Free energy of a four-state model with exclusions on the square lattice

Each site of the infinite square lattice is in one of the states a, b, c, d. Nearest neighbours must form one of the pairs aa, ab, bc, bd, in either order. The states have activities (1, 2, 1, 1). Bound κ = lim Z^(1/N), where Z sums these weights on a rectangle of N sites with free boundaries. The free energy per site is −kT ln κ.

Bounds are rounded outwards (lower ones down, upper ones up), and the gaps between them come from the printed numbers.

Let λₙ and μₙ be the growth factors of Z per row on an open strip and on a cylinder, with rows of n sites. Building Z column by column instead uses a matrix S that is symmetric, because the weights are mirror symmetric. Rayleigh's principle for S, with half of a strip as trial vector, gives κ^(n−m) ≥ λₙ/λₘ for odd m < n, and tr Sⁿ gives κⁿ ≤ μₙ for even n (Calkin–Wilf).

Each growth factor is the top eigenvalue of a transfer matrix T. Rows equivalent under spatial symmetry or exchanging c with d form one class, as do those joined by a slash, which continue alike. Entry (i, j) sums the weights of all rows of class j that can follow one of class i. Rows that are forbidden, or that nothing can follow, are left out.

Strip of 1, on a, b, c: T = [1 2 0; 1 0 2; 0 2 0] has the characteristic factor x³ − x² − 6x + 4, so λ₁ ≈ 2.6813.
Strip of 2, on aa, ab, bc: T = [1 4 0; 1 2 4; 0 2 4] has the characteristic factor x² − 5x − 8, so λ₂ = (5 + √57)/2 ≈ 6.2749. Closing it changes nothing, so μ₂ = λ₂.
Strip of 3, on aaa, aab, aba, abc, bab, bcb, cbc/cbd: T = [1 4 2 0 4 0 0; 1 2 2 4 0 0 0; 1 4 0 0 4 8 0; 0 2 0 0 4 8 0; 1 0 2 8 0 0 8; 0 0 2 8 0 0 8; 0 0 0 0 4 8 0] maps (16, 13, 28, 25, 30, 29, 23) to (244, 198, 420, 378, 456, 440, 352), so 420/28 ≤ λ₃ ≤ 352/23. Numerically, λ₃ ≈ 15.181.
Cylinder of 3, on aaa, aab: T = [1 6; 1 4], so μ₃ = (5 + √33)/2 ≈ 5.3723.
Strip of 4, on aaaa, aaab, aaba, aabc, abab, abcb, baab, babc, bcbc/bcbd: T = [1 4 4 0 8 0 4 0 0; 1 2 4 4 4 0 0 8 0; 1 4 2 0 4 8 4 0 0; 0 2 0 0 4 8 4 0 0; 1 2 2 4 4 8 0 8 16; 0 0 2 4 4 8 0 8 16; 1 0 4 8 0 0 0 0 0; 0 2 0 0 4 8 0 8 16; 0 0 0 0 4 8 0 8 16] maps (18, 23, 22, 19, 54, 52, 7, 50, 49) to (658, 844, 814, 706, 2000, 1936, 258, 1862, 1816), so 658/18 ≤ λ₄ ≤ 1862/50. Numerically, λ₄ ≈ 37.130.
Cylinder of 4, on aaaa, aaab, abab, abcb, bcbc/bcbd: T = [1 8 8 0 0; 1 6 4 8 0; 1 4 4 16 16; 0 2 4 16 16; 0 0 4 16 16] maps (12, 15, 38, 37, 36) to (436, 550, 1392, 1350, 1320), so 436/12 ≤ μ₄ ≤ 1320/36. Numerically, μ₄ ≈ 36.582.

Each eigenvalue lies between a Rayleigh quotient and the largest ratio (Tv)ᵢ/vᵢ of a positive vector (Collatz–Wielandt), and what follows uses those enclosures unrounded, or the exact values. The table takes the best m, and gives the least gap so far in ln κ over the estimated entropy, Δ ≈ 0.56 per site. The time at n = 5 includes finding μ₅.
n | m | κ ≥ | κ ≤ | gap/Δ | time
2 | 1 | 2.3402 | 2.5050 | 12% | <0.01 s
3 | 1 | 2.3794 | – | 9.2% | <0.01 s
4 | 3 | 2.4458 | 2.4594 | 0.99% | <0.01 s
5 | 3 | 2.4501 | – | 0.68% | 0.02 s
6 | 5 | 2.4570 | 2.4583 | 0.094% | 0.05 s
7 | 5 | 2.45742 | – | 0.064% | 0.05 s
8 | 7 | 2.458057 | 2.458164 | 0.0078% | 2 s
9 | 7 | 2.458093 | – | 0.0052% | 2 s

Parity matters here: μ₃^(1/3) = 1.751 is below κ.

Altogether 2.458093 ≤ κ ≤ 2.458164, so 0.899385 ≤ ln κ ≤ 0.899415. With all weights raised to the powers 1 ∓ 0.02, μ₈ gives κ ≤ 2.441324 and κ ≤ 2.475123. As ln κ is convex in that power, chords to κ ≥ 2.458093 bound its slope, the mean log weight per site: 0.3422 ≤ ⟨ln w⟩ ≤ 0.3453. So the entropy has 0.5540 ≤ ln κ − ⟨ln w⟩ ≤ 0.5573.